33 particles with the screened vortex repulsion K₀(2r) in a periodic 2D cell

33 identical classical particles lie in a periodic cell of area 33, which is a 1 : √3 rectangle. They and their images interact by v(r) = K₀(2r). Enclose e₀, the least value of the energy per particle e.

Bounds, including those on the frustration, are rounded outwards (lower ones down, upper ones up). Gaps come from the printed bounds.

The edges are 4.365, 7.56, and the wave exp(2πik·x) with indices (n₁ n₂) has k² = q/57.158, where q = 3n₁² + n₂². Take Ewald's split v = s + w with s = ∫ exp(−τr²) exp(−1/τ) dτ/(2τ) over τ > π, and let a hat denote the Fourier transform. Then e = b + ½ Σ s(r) + ½ Σ m ŵ(k). The first sum is over a particle's partners and images, averaged over particles, and the second over k ≠ 0, with m = |Σ exp(2πik·x)|²/1089. The constant is b = [ŵ(0) − w(0)]/2 = 0.355735. Both sums are nonnegative, so e₀ ≥ 0.3557.

A Bravais lattice fits if its reciprocal basis has integer indices with determinant ±33. The best found are:
basis | q | first three r (partners) | ½ Σ s | ½ Σ m ŵ | e, at most
(2 −7) (3 6) | 61, 63 | 1.033 (2), 1.05 (2), 1.153 (2) | 0.00719 | 0.00773 | 0.37066
(4 3) (3 −6) | 57, 63 | 0.999 (2), 1.05 (2), 1.212 (2) | 0.00775 | 0.00834 | 0.37183
(1 7) (4 −5) | 52, 73 | 0.954 (2), 1.13 (2), 1.176 (2) | 0.00843 | 0.00911 | 0.37328
(3 5) (3 −6) | 52, 63 | 0.954 (2), 1.05 (2), 1.381 (2) | 0.009055 | 0.009797 | 0.37459
None of 304 numerical descents beats the first.

Following Delsarte and Yudin, move a function g(x) = Σ g_k cos(2πk·x)/33 from the first sum to the second. Both stay nonnegative if g lies below s summed over images and g_k ≥ −ŵ(k), and the bound rises by [g₀ − g(0)]/2. Linear programs find g, and Taylor bounds on boxes prove the inequality. Gaps are relative to the 0.0149 between b and the upper bound. Unused waves have g_k = 0, so their ½ Σ m ŵ is dropped, which is listed for the best trial on the same scale. The relaxed (dual) optimum can give an unused wave an impossible m ≤ −0.002, and the first with k² < 5.5 is named.
q up to | waves | lower bound | gap | dropped | violated | seconds
19 | 36 | 0.3570 | 92% | 52% | m(2 3) = −0.80 | 0.2
37 | 70 | 0.36133 | 63% | 52% | m(1 6) = −0.27 | 0.2
64 | 120 | 0.36507 | 38% | 8.4% | m(1 9) = −0.048 | 0.4
127 | 234 | 0.37004 | 4.2% | under 0.1% | m(4 9) = −0.098 | 0.6
192 | 342 | 0.37016 | 3.4% | under 0.1% | m(0 14) = −0.050 | 0.9
283 | 514 | 0.37017 | 3.3% | under 0.1% | m(7 12) = −0.014 | 1.5
So 0.37017 ≤ e₀ ≤ 0.37066.

Some waves of the best certificate, with m averaged over those related by symmetry (uncertified; 0 means zero within the solvers' tolerance):
indices | number | q | k | ŵ | ŵ + g_k | m, relaxed | m, trial
(0 1) | 2 | 1 | 0.132 | 0.922 | 0.942 | 0 | 0
(1 0) | 2 | 3 | 0.229 | 0.638 | 0.654 | 0 | 0
(0 2) | 2 | 4 | 0.265 | 0.542 | 0.556 | 0 | 0
(2 6) | 4 | 48 | 0.916 | 0.00879 | 0.00292 | 0 | 0
(0 7) | 2 | 49 | 0.926 | 0.00817 | 0.00325 | 0 | 0
(4 1) | 4 | 49 | 0.926 | 0.00817 | 0.00208 | 0 | 0
(1 7) | 4 | 52 | 0.954 | 0.00657 | 0.00189 | 0 | 0
(3 5) | 4 | 52 | 0.954 | 0.00657 | 0.00159 | 0 | 0
(4 2) | 4 | 52 | 0.954 | 0.00657 | 0.0012 | 0 | 0
(4 3) | 4 | 57 | 0.999 | 0.00459 | 0.00040 | 0 | 0
(2 7) | 4 | 61 | 1.033 | 0.00347 | 0 | 0.027 | 0.50
(3 6) | 4 | 63 | 1.050 | 0.00301 | 0 | 0.042 | 0.50
(0 8) | 2 | 64 | 1.058 | 0.00281 | 0 | 0.62 | 0
(4 4) | 4 | 64 | 1.058 | 0.00281 | 0 | 0.75 | 0
(1 8) | 4 | 67 | 1.083 | 0.00229 | 0 | 0.059 | 0
(4 5) | 4 | 73 | 1.130 | 0.00152 | 0 | 0.15 | 0
(5 0) | 2 | 75 | 1.145 | 0.00133 | 4.9×10⁻⁶ | 0 | 0
(2 8) | 4 | 76 | 1.153 | 0.00124 | 5.2×10⁻⁵ | 0 | 0
(3 7) | 4 | 76 | 1.153 | 0.00124 | 3.1×10⁻⁵ | 0 | 0
(5 1) | 4 | 76 | 1.153 | 0.00124 | 0 | 0.064 | 0.50
(1 13) | 4 | 172 | 1.735 | 2.92×10⁻⁶ | 0.00021 | 0 | 0.50
Over all waves, and from unrounded values, the trial's ½ Σ (ŵ + g_k) m is 48% of the gap, with 44% from (1 13), and its pairs' s − g is the rest.

The infinite triangular crystal has e = 0.369938. This cell provably frustrates it, by between 0.00023 and 0.00073 per particle.